One electron on the bare nuclei of C₅H₅N (SMILES C=CC(=C)C#N)

The 11 nuclei of C₅H₅N are fixed by this idealized Z-matrix, in bohr and degrees:
C1
C2 C1 2.55
C3 C2 2.75 C1 126
C4 C3 2.55 C2 120 C1 180
C5 C3 2.7 C2 121 C1 0
N6 C5 2.2 C3 180
H7 C1 2.05 C2 123 C3 0
H8 C1 2.05 C2 120 C3 180
H9 C2 2.05 C1 117 H7 180
H10 C4 2.05 C3 122 C2 0
H11 C4 2.05 C3 121 C2 180
One nonrelativistic electron in ℝ³ has H = −½Δ − Σ Zᵢ/rᵢ in atomic units. We enclose the deepest levels of this ion, C₅H₅N⁴¹⁺.

Bounds are rounded outwards (lower ones down, upper ones up). Percentages come from the printed numbers.

Near a nucleus Z, the other 10 attract by Φ + U₁ + U₂ + …, where the multipole Uₗ has the angular mean square (Mₗrˡ)²/(2l+1), so M₁ is the field. Its 1s level should be near e = −Z²/2 − Φ. Distances are shown rounded, but all sums use them unrounded.
C1: Φ = 6/2.55 + 6/4.72 + 6/6.98 + 6/5.65 + 7/7.10 + 2×1/2.05 + 1/3.93 + 1/7.60 + 1/8.71 ≈ 8.007, so e ≈ −26.007. The fields, 0.92 from C2, 0.27 from C3, 0.24 from H7, 0.24 from H8 and 6 more, combine to M₁ = 1.33; M₂ = 0.452 and M₃ = 0.208.
C2: Φ = 6/2.55 + 6/2.75 + 6/4.59 + 6/4.74 + 7/6.74 + 1/4.05 + 1/3.99 + 1/2.05 + 1/5.05 + 1/6.48 ≈ 9.482, so e ≈ −27.482. The fields, 0.92 from C1, 0.79 from C3, 0.28 from C4, 0.27 from C5 and 6 more, combine to M₁ = 0.989; M₂ = 0.547 and M₃ = 0.242.
C3: Φ = 6/4.72 + 6/2.75 + 6/2.55 + 6/2.7 + 7/4.9 + 1/5.31 + 1/6.55 + 1/4.11 + 1/4.03 + 1/4.01 ≈ 10.538, so e ≈ −28.538. The fields, 0.92 from C4, 0.82 from C5, 0.79 from C2, 0.29 from N6 and 6 more, combine to M₁ = 0.189; M₂ = 0.566 and M₃ = 0.298.
C4: Φ = 6/6.98 + 6/4.59 + 6/2.55 + 6/4.52 + 7/6.53 + 1/7.82 + 1/8.58 + 1/4.97 + 2×1/2.05 ≈ 8.339, so e ≈ −26.339. The fields, 0.92 from C3, 0.29 from C5, 0.28 from C2, 0.24 from H10 and 6 more, combine to M₁ = 1.46; M₂ = 0.482 and M₃ = 0.210.
C5: Φ = 6/5.65 + 6/4.74 + 6/2.7 + 6/4.52 + 7/2.2 + 1/5.18 + 1/7.69 + 1/6.55 + 1/6.42 + 1/4.95 ≈ 9.891, so e ≈ −27.891. The fields, 1.4 from N6, 0.82 from C3, 0.29 from C4, 0.27 from C2 and 6 more, combine to M₁ = 0.170; M₂ = 1.04 and M₃ = 0.181.
N6: Φ = 6/7.10 + 6/6.74 + 6/4.9 + 6/6.53 + 6/2.2 + 1/6.04 + 1/9.12 + 1/8.65 + 1/8.51 + 1/6.49 ≈ 7.268, so e ≈ −31.768. The fields, 1.2 from C5, 0.25 from C3, 0.14 from C4, 0.13 from C2 and 6 more, combine to M₁ = 1.91; M₂ = 0.659 and M₃ = 0.270.

Cutting space into disjoint balls and their exterior, with Neumann conditions, lowers every level. For a nucleus alone in a ball of radius d, the slopes of hydrogen's regular s and p solutions at Zd give floors, in units of Z²: N (d = 0.8) has its first two levels above −0.503×49 and −0.181×49; C (d = 0.9) has its first two levels above −0.504×36 and −0.183×36; H (d = 0.6) has no level under −2.557. In C3's ball the others attract by at most Σ Z/(distance − 0.9) ≈ 6/3.82 + 6/1.85 + 6/1.65 + 6/1.8 + 7/4 + 1/4.41 + 1/5.65 + 1/3.21 + 1/3.13 + 1/3.11, which rounds up to 14.9. The exterior's potential is harmonic, so it is lowest on some ball's surface. For each ball, here are that attraction, the floors under its first two levels, and the floor under the potential on its surface.
ball | others | first | second | surface
C1 | 11.0 | −29.2 | −17.6 | −17.7
C2 | 13.2 | −31.4 | −19.8 | −19.9
C3 | 14.9 | −33.1 | −21.5 | −21.6
C4 | 11.5 | −29.7 | −18.1 | −18.2
C5 | 14.2 | −32.4 | −20.8 | −20.9
N6 | 9.6 | −34.3 | −18.5 | −18.4
H9 (the worst H) | 11.8 | −14.4 | – | −13.5
So at most 6 levels lie under ρ = −21.6, set by C3's surface, and the ground energy is at least −34.3, against −882 for the united atom.

With that count, Temple's lower bound lies about σ²/(−21.6 − e) under the energy of a trial function with variance σ². A plain 1s has σ² ≈ M₁²/Z² + 9M₂²/2Z⁴ + 45M₃²/Z⁶. The factor 1 + Σ Uₗ(1/(lZ²) + r/((l+1)Z)), over l ≤ L, cancels those multipoles and gains about 9M₁²/4Z⁴ + 15M₂²/2Z⁶ + 525M₃²/8Z⁸.
C1: σ² ≈ 1.33²/36 + 0.452²/288 + 0.208²/1037 ≈ 0.050, and with every remainder bounded it is at most 0.051, costing 0.051/4.41 = 0.012. Polarizing gains 0.0031 + 3.3×10⁻⁵ + 1.7×10⁻⁶, and leaves σ² ≤ 0.0012, 0.00017, 0.00011 for L = 1, 2, 3.
C2: σ² ≈ 0.989²/36 + 0.547²/288 + 0.242²/1037 ≈ 0.028, and with every remainder bounded it is at most 0.029, costing 0.029/5.88 = 0.0049. Polarizing gains 0.0017 + 4.8×10⁻⁵ + 2.3×10⁻⁶, and leaves σ² ≤ 0.0013, 0.00012, 3.7×10⁻⁵ for L = 1, 2, 3.
C3: σ² ≈ 0.189²/36 + 0.566²/288 + 0.298²/1037 ≈ 0.0022, and with every remainder bounded it is at most 0.0023, costing 0.0023/6.94 = 0.00033. Polarizing gains 6.2×10⁻⁵ + 5.1×10⁻⁵ + 3.5×10⁻⁶, and leaves σ² ≤ 0.0013, 0.00011, 5.8×10⁻⁶ for L = 1, 2, 3.
C4: σ² ≈ 1.46²/36 + 0.482²/288 + 0.210²/1037 ≈ 0.060, and with every remainder bounded it is at most 0.061, costing 0.061/4.74 = 0.013. Polarizing gains 0.0037 + 3.7×10⁻⁵ + 1.7×10⁻⁶, and leaves σ² ≤ 0.0014, 0.00021, 0.00015 for L = 1, 2, 3.
C5: σ² ≈ 0.170²/36 + 1.04²/288 + 0.181²/1037 ≈ 0.0046, and with every remainder bounded it is at most 0.0048, costing 0.0048/6.29 = 0.00076. Polarizing gains 5.0×10⁻⁵ + 0.00017 + 1.3×10⁻⁶, and leaves σ² ≤ 0.0040, 8.2×10⁻⁵, 4.6×10⁻⁵ for L = 1, 2, 3.
N6: σ² ≈ 1.91²/49 + 0.659²/534 + 0.270²/2614 ≈ 0.075, and with every remainder bounded it is at most 0.076, costing 0.076/10.2 = 0.0075. Polarizing gains 0.0034 + 2.8×10⁻⁵ + 8.3×10⁻⁷, and leaves σ² ≤ 0.0014, 0.00016, 0.00011 for L = 1, 2, 3.

Lehmann's method treats the 6 functions together: if (H−λ)(H−ρ) is negative on the span of m of them, m levels lie between λ and ρ. Terms between sites are bounded by Cauchy–Schwarz. This and Ritz's upper bounds take 0.9 s of interval arithmetic. The table has each level's enclosure without polarization, its widths before rounding as L grows, and the best enclosure.
level | near | L=0 | widths at L=1, 2, 3 | best | width/Φ
1 | N6 | [−31.7753, −31.7678] | 0.0001, 1×10⁻⁵, 1×10⁻⁵ | [−31.771291, −31.771281] | 0.0001%
2 | C3 | [−28.53800, −28.53766] | 0.0002, 2×10⁻⁵, 2×10⁻⁶ | [−28.537785, −28.537782] | 3×10⁻⁵%
3 | C5 | [−27.89222, −27.89145] | 0.0006, 2×10⁻⁵, 1×10⁻⁵ | [−27.89169, −27.89167] | 0.0002%
4 | C2 | [−27.4874, −27.4824] | 0.0002, 2×10⁻⁵, 7×10⁻⁶ | [−27.484206, −27.484198] | 8×10⁻⁵%
5 | C4 | [−26.352, −26.338] | 0.0003, 4×10⁻⁵, 3×10⁻⁵ | [−26.34239, −26.34236] | 0.0004%
6 | C1 | [−26.019, −26.007] | 0.0003, 4×10⁻⁵, 2×10⁻⁵ | [−26.01058, −26.01055] | 0.0004%

The C levels spread over at least 2.52, from C3 up to C1. To more digits C4's e is in [−26.3386116, −26.3386115], so level 5 lies between 0.00374 and 0.00378 below it. The balls' −34.3 was 8.0% too low.